Weighted clusters for the transverse-field Ising antiferromagnet on the bilayer kagome lattice, J = (0.6, 1), h = 1.2

Spins 1/2 with Pauli matrices X, Y, Z sit on the infinite bilayer kagome lattice. Its 2D cell has six sites (A1 to A6), and A2(0,1) is A2 shifted by (0,1) cells. Each cell's 15 bonds form two symmetry classes:
class 1, J₁ = 0.6: A1–A2, A1–A2(0,1), A1–A3, A1–A3(−1,1), A2–A3, A2–A3(−1,0), A4–A5, A4–A5(−1,1), A4–A6, A4–A6(0,1), A5–A6, A5–A6(1,0) (in a layer, making separate nets)
class 2, J₂ = 1: A1–A4, A2–A6, A3–A5 (rungs, making dimers)
H = Σ J ZᵢZⱼ − h Σ Xᵢ counts each bond once, with h = 1.2. Bound the ground-state energy per site, e.

Bounds are rounded outwards (lower ones down, upper ones up). Unless stated otherwise, gaps and percentages come from the printed numbers.

Let z₁, z₂ be the means of ⟨ZZ⟩ over each class and x that of ⟨X⟩ over the sites. Then e = 1.2 z₁ + 0.5 z₂ − 1.2 x. A site's X term anticommutes with its half of its bonds, of norm 1.7. Their squares add, so e ≥ −√(1.2² + 1.7²) ≥ −2.0809.

Any state bounds e from above. These repeat a unit along the given cell vectors, perhaps with commuting or disjoint gates on top, so that interval arithmetic can evaluate them on the infinite lattice.
optimized unit | repeated by | e ≤
six unentangled spins | (1,0) (0,1) | −1.3579
six spins with 15 commuting gates exp(−iθSᶻSᶻ), one a bond, in local axes | (1,0) (0,1) | −1.4179
one 16-site and one 8-site cluster | (2,−4) (1,0) | −1.4192
one 12-site cluster joined by four 3-site gates | (1,0) (1,−2) | −1.4412

For Anderson's cluster bound, spread one cell's total couplings, 7.2 for z₁, 3 for z₂ and −7.2 for x, over the matching terms in a cluster, to make an operator W. Averaged over its symmetry copies, ⟨W⟩ = 6e in the ground state, so e ≥ λ/6 for its lowest eigenvalue λ. The weights can be tuned, and other terms added with weights that cancel over equivalent places, since neither changes that average. These are six of 41 clusters tried with tuned weights, each the best trade-off of bound and simplicity in its size range, except V, picked as a weaker contrast:
I, a class-1 triangle with two of its nine neighbours: A1, A2, A3, A4, A5
II, A1 with its five neighbours and one further site: A1, A2, A3, A2(0,1), A3(−1,1), A4, A5(−1,1)
III, a class-1 triangle with five of its nine neighbours: A1, A2, A3, A6, A4, A5, A1(0,−1), A3(−1,0)
IV, a class-2 bond with its eight neighbours: A1, A4, A2, A3, A5, A6, A2(0,1), A6(0,1), A3(−1,1), A5(−1,1)
V, a square with six of its ten neighbours: A1, A2, A6, A4, A3, A5, A3(−1,0), A5(−1,0), A3(−1,1), A5(−1,1)
VI, a square with eight of its ten neighbours: A1, A2, A6, A4, A3, A5, A3(−1,1), A5(−1,1), A2(0,1), A6(0,1), A3(−1,0), A5(−1,0)

The table has certified lower bounds on e, with the number of free weights in brackets. The gap is from a row's best bound to the best trial state's energy, relative to that energy's magnitude, 1.4412.
cluster | sites | bonds by class | equal weights | tuned weights | added pair terms | added three-site terms | gap | seconds
I | 5 | 4+2 | −1.6291 | −1.5352 (4) | −1.5221 (11) | −1.5220 (34) | 5.6% | 0.1
II | 7 | 7+2 | −1.6312 | −1.5136 (13) | −1.4885 (48) | −1.4850 (202) | 3.0% | 3
III | 8 | 9+3 | −1.5457 | −1.5014 (10) | −1.4854 (31) | −1.4824 (145) | 2.9% | 5
IV | 10 | 12+5 | −1.5094 | −1.4910 (3) | −1.4796 (10) | −1.4788 (33) | 2.6% | 2
V | 10 | 10+5 | −1.6278 | −1.5112 (6) | −1.4867 (20) | −1.4851 (93) | 3.0% | 11
VI | 12 | 14+6 | −1.5430 | −1.4894 (16) | −1.4786 (80) | not run | 2.6% | 45
On VI, tuned weights close 53% of the gap from −1.5430 and added pair terms 11%.

Number the sites of IV from 1 to 10. Each row's terms share its weight evenly.
for | terms | equal weight | mean in a ground state of that W | tuned weight
z₁ | 1–3, 1–4, 1–7, 1–9, 2–5, 2–6, 2–8, 2–10 | 4.8 | −0.294 | 5.4
z₁ | 3–4, 5–6, 7–9, 8–10 | 2.4 | −0.201 | 1.8
z₂ | 1–2 | 0.6 | −0.594 | 2.2
z₂ | 3–6, 4–5, 7–8, 9–10 | 2.4 | −0.485 | 0.8
x | 1, 2 | −1.44 | 0.683 | −4.9
x | 3, 4, 5, 6, 7, 8, 9, 10 | −5.76 | 0.809 | −2.3
Equal weights let x be 0.683 on site 1 but 0.809 on the equivalent site 3. Tuning gives these two terms the weights −2.5 and −0.29, and both means become 0.774 in a mixture of the tuned W's lowest states. With these rounded weights, interval Cholesky factorization proves W ≥ −8.9476, so e ≥ −1.4913. The table's −1.4910 comes from a separate certificate, with the weights tuned to seven decimals.

That optimum still tells apart operators that the lattice makes equivalent. Added terms equalize the sets (a), (b) and (c) in turn, each the best of up to four tried, using three of the seven further free weights.
set | added terms | mean just before its turn | weight
(a) | Y₁Y₃, Y₁Y₄, Y₁Y₇, Y₁Y₉, Y₂Y₅, Y₂Y₆, Y₂Y₈, Y₂Y₁₀ | 0.134 | −0.8
(a) | Y₃Y₄, Y₅Y₆, Y₇Y₉, Y₈Y₁₀ | 0.273 | 0.8
(b) | Y₁Y₅, Y₁Y₆, Y₁Y₈, Y₁Y₁₀, Y₂Y₃, Y₂Y₄, Y₂Y₇, Y₂Y₉ | −0.037 | 0.24
(b) | Y₃Y₅, Y₄Y₆, Y₇Y₁₀, Y₈Y₉ | −0.145 | −0.24
(c) | X₁X₃, X₁X₄, X₁X₇, X₁X₉, X₂X₅, X₂X₆, X₂X₈, X₂X₁₀ | 0.617 | 0.44
(c) | X₃X₄, X₅X₆, X₇X₉, X₈X₁₀ | 0.603 | −0.44
The six earlier weights are now 5.3, 1.9, 2.54, 0.46, −5.5, −1.7. With this rounding, W ≥ −8.8818, so e ≥ −1.4803, a gain of 0.011. With unrounded weights, the three steps bring 75%, 20% and 5% of the gain. The table's −1.4796 comes from a separate certificate, with all ten free weights tuned to seven decimals.

The best lower bound is the table's entry for VI with added pair terms, whose certificate isn't printed. So −1.4786 ≤ e ≤ −1.4412, which is 0.0833 to 0.1207 below the unentangled state's −1.3579.
uncertified mean | optimum of cluster VI | best trial state | difference × coefficient in e
z₁ | −0.2429 | −0.2132 | 0.0356
z₂ | −0.5228 | −0.5000 | 0.0114
x | 0.7714 | 0.7795 | −0.0097
The last column adds up to 0.0373, which differs from cluster VI's gap of 0.0374 owing to rounding.

Retuning cluster IV, without added terms, at other values of h gives these bounds, beside its uncertified means:
h | e ≥ | z₁ | z₂ | x
0.45 | −1.0144 | −0.32 | −0.85 | 0.45
0.7 | −1.1455 | −0.31 | −0.73 | 0.59
0.95 | −1.3068 | −0.28 | −0.62 | 0.70
1.45 | −1.6921 | −0.22 | −0.43 | 0.83
1.7 | −1.9054 | −0.20 | −0.37 | 0.87
2.2 | −2.3555 | −0.16 | −0.27 | 0.92
Used as a trial state at another h, the original ground state has energy e + (−x)(h − 1.2), which can't be below that row's bound. Since e ≤ −1.4412, h = 2.2 gives x ≤ (−2.3555 + 1.4412)/(−1) ≤ 0.915 and h = 0.7 gives x ≥ (−1.1455 + 1.4412)/0.5 ≥ 0.591.